The spin of two strongly repelling electrons on a triangle

The three sites have one orbital each, and the three bonds are 1–2–3 and 1–3. The Hamiltonian is H = −t Σ hᵢⱼ + U Σ nᵢ↑nᵢ↓, where hᵢⱼ = Σσ (c†ᵢσ cⱼσ + h.c.) hops along a bond. Here t = −1, so energies are in units of |t|.

This finite Hubbard model holds two electrons, and E(S) is its lowest energy with total spin S. Which spin does the ground state have at large U, and from which U on can that be proved?

Each U that suffices for the proof is rounded up (after a tiny safety margin that can shift even round values).

The one-electron levels are −1 (twice) and 2. The fully polarized state fills the lowest two, for an energy of −2.0000 at any U. There is one hole, and the product of the matrix elements −t is positive around every loop, so Nagaoka's theorem puts that state among the lowest at U = ∞. Let T be the hopping, P project on states with no doubly occupied site, and Q = 1 − P. At U = ∞ only PTP is left.

S | multiplets in P | in Q | lowest of T | lowest of PTP
0 | 3 | 3 | −2.0000 | −1.0000
1 | 3 | 0 | −2.0000 | −2.0000

The triplet wins at U = ∞, and since that state feels no repulsion, its energy E* ≈ −2.0000 is an upper bound at every U. For another spin, let γ be the height of PTP above E*, and κ the depth of T below E*, so that Q(H − E*)Q ≥ U − κ. With B = QTP, the Schur complement shows that this spin lies above E* once U > κ + ‖B(PTP − E*)⁻¹B†‖, and more crudely once U > κ + ‖B‖²/γ. For S = 0 the crude value is about 0.0000 + 8.00/1.0000. Keeping all of QHQ gives the exact U at which the spin passes E*. Each value is rounded up and verified (<0.01 s in all), and covers every larger U.

S | κ | γ | ‖B‖² | U that suffices: crude | with the resolvent | with all of QHQ
0 | 0.0000 | 1.0000 | 8.00 | 8.01 | 2.01 | 0.01

So the ground state is a triplet for every U ≥ 0.01. The two electrons all fit in the lowest, degenerate level, so κ = 0 and reversing a spin can gain no hopping energy. Each other spin starts at or above E* and is concave in U, so it lies above E* for every U > 0. This is flat-band ferromagnetism. Uncertified values of E(S) − E*, for the spins that depend on U, are:

U | S = 0
0.5 | 0.149
1 | 0.268
2 | 0.438
5 | 0.683
10 | 0.821